Error bounds on the C6–N1 spin correlation in 1,2,4-triazine

1,2,4-Triazine, C₃H₃N₃, is the planar ring N–N–CH–N–CH–CH, numbered 1 to 6 in that order. The ring atoms lie on a circle in the yz plane, with z pointing from its centre to N1 and numbers increasing from +z towards +y, and outside bonds are radial. It has N1–N2 = 1.33, N2–C3 = 1.33, C3–N4 = 1.33, N4–C5 = 1.32, C5–C6 = 1.41, C6–N1 = 1.33 and C–H = 1.09 Å. Ĥ is the Coulomb Hamiltonian of 6 π electrons (36 more are frozen) in 6 orbitals: π₁² π₂² π₃² of Hartree–Fock (RHF) in cc-pVDZ, and the 3 virtual π combinations closest to the STO-3G space. Its rounded integrals define a finite-basis problem, not the continuum one. Energies are in mEh, with totals counted from E(RHF) = −278.658 Eh. The Fock levels are π₁ −606 (21% on N2), π₂ −452 (38% on N4), π₃ −399 (33% on C6), π₄ 153 (30% on N1), π₅ 187 (37% on C3) and π₆ 401 (20% on C5). Percentages are uncertified weights of orbitals on atoms and, below, of vectors in excitations i → a of the RHF determinant (only the largest are listed).

ψ is the lowest of 175 ¹A′ states (in Cs), and A is the C6–N1 spin correlation, the scalar product of the π spins on the two atoms. Operators are projected on these states. Atomic orbitals are the valence STO-3G functions, projected on the active orbitals and Löwdin-orthogonalized. Enclose ⟨A⟩ in ψ from the means E, a and standard deviations σ, Δ of Ĥ, A in trial states φ: configuration interaction truncated by excitation rank. A sharp floor under the second level may be used. Bounds are rounded outwards. Widths are taken from the printed bounds; other table entries, intermediate steps and diagnostics use unrounded values.

As an exception, ratios quoted in the text come from the printed numbers. Bounds on sin θ and the margin after ± are rounded up, and the worst-case cos θ down.

On the ¹A′ states, verified factorizations give A₋ = −0.75 ≤ A ≤ A₊ = 0.25. The determinant's Δ² = 0.346² is 10% π₃ → π₄, 8.2% π₂ → π₅ and 7.1% π₂ π₃ → π₄ π₅, and its σ² = 253² is 18% π₂ π₃ → π₄ π₅, 15% π₁ π₂ → π₄ π₆ and 13% π₂² → π₄². The second ¹A′ level (47% π₃ → π₄), rounded down, is β = 156. A verified Cholesky factorization of Ĥ − β plus a rank-one term proves that only ψ lies below it (this step needs the whole matrix, and is not timed below).

Write ψ = φ cos θ + χ sin θ, with χ ⊥ φ. Any admixture of levels above β adds to the spread of φ's energy, so (Temple, Eckart) tan θ ≤ σ/(β − E), which for CISD is 88.15/(156 + 76.2): at worst, sin θ = 0.3550 and cos θ = 0.9348. If B ⪰ 0 has mean b in φ, Cauchy–Schwarz gives ⟨B⟩ ≥ ⟨ψ|B|φ⟩²/b ≥ (b cos θ − Δ sin θ)²/b for a positive bracket (Weinhold). Here a = −0.282 and Δ = 0.3895. For B = A + 0.75 the bracket is 0.468×0.9348 − 0.3895×0.3550 = 0.299, so ⟨A⟩ ≥ −0.75 + 0.299²/0.468 ≈ −0.56. For B = 0.25 − A the bracket is 0.532×0.9348 − 0.3895×0.3550 = 0.359, so ⟨A⟩ ≤ 0.25 − 0.359²/0.532 ≈ 0.01. Without Δ, the bound a ± (A₊ − A₋) sin θ = −0.282 ± 0.355 is 1.2 times as wide.

The same steps for each trial state, with the milliseconds taken to find it, give:
φ | dimension | ms | E | σ | a | Δ | sin θ ≤ | lower | upper
RHF | 1 | <0.1 | 0.0 | 253 | −0.197 | 0.346 | 0.851 | A₋ | A₊
CISD | 55 | 0.5 | −76.2 | 88.2 | −0.282 | 0.390 | 0.355 | −0.56 | 0.01
CISDT | 120 | 1 | −77.4 | 80.8 | −0.285 | 0.390 | 0.328 | −0.55 | −0.01
CISDTQ | 165 | 2 | −81.7 | 11.9 | −0.295 | 0.395 | 0.0499 | −0.335 | −0.255
CISDTQ5 | 174 | 1 | −81.7 | 11.5 | −0.295 | 0.395 | 0.0483 | −0.334 | −0.256

The RHF value, −0.1966, is first excluded by CISDTQ, and CISDTQ5 proves that correlation in this space lowers ⟨A⟩ by 0.059 to 0.138. ⟨A⟩ is negative, as CISDT is the first to prove. Since separable states of two orbitals cannot go below −1/4, these two are entangled. The width at CISDTQ5 is 79% of 0.0989, the distance from RHF's −0.1966 to the uncertified true −0.2955.

Diagonalization (uncertified) gives E₀ = −81.80 and ⟨A⟩ = −0.2955, and locates the slack. For some of the trial states, the table compares the bound on sin θ that an exact E₀ would allow with the true value, and then shows what the error χ is made of and how much it changes ⟨A⟩:
φ | E − E₀ | Eckart's √((E − E₀)/(β − E₀)) | true sin θ | χ | unsigned cosine of χ and (A − a)φ | linear term, sin 2θ ⟨χ, Aφ⟩ | ⟨A⟩ − a
CISD | 5.6 | 0.16 | 0.069 | 63% quadruples | 0.25 | −0.013 | −0.014
CISDT | 4.4 | 0.14 | 0.058 | 89% quadruples | 0.23 | −0.010 | −0.011
CISDTQ | 0.056 | 0.016 | 0.0048 | 87% 6-fold excitations | 0.076 | −0.00029 | −0.00029
CISDTQ5 | 0.051 | 0.015 | 0.0045 | 98% 6-fold excitations | 0.056 | −0.00020 | −0.00020

At CISDT, the bound on sin θ is 5.7 times the truth: it allows for an error only 238 above E₀, while the root-mean-square excitation is 1390. For CISDT, (A − a)φ is 63% doubles and χ mainly quadruples, and taking the two as parallel overstates the linear term 4.3-fold.

With CISDTQ5's sin θ ≤ 0.0483, the same quantity at some other places is bounded too:
place | range | RHF | a | Δ | lower | upper
N1–N2 | [−0.75, 0.25] | −0.14 | −0.215 | 0.389 | −0.254 | −0.177
N2–C3 | [−0.75, 0.25] | −0.185 | −0.284 | 0.394 | −0.322 | −0.245
C3–N4 | [−0.75, 0.25] | −0.145 | −0.216 | 0.386 | −0.254 | −0.178
N4–C5 | [−0.75, 0.25] | −0.19 | −0.282 | 0.392 | −0.321 | −0.243
C5–C6 | [−0.75, 0.25] | −0.135 | −0.201 | 0.382 | −0.239 | −0.164
N1–C3 | [−0.75, 0.25] | −0.0001 | 0.054 | 0.223 | 0.030 | 0.075
N1–N4 | [−0.75, 0.25] | −0.036 | −0.087 | 0.341 | −0.122 | −0.054

This proves the order {C6–N1, N2–C3, N4–C5, N1–N2, C3–N4, C5–C6} < N1–N4 < N1–C3.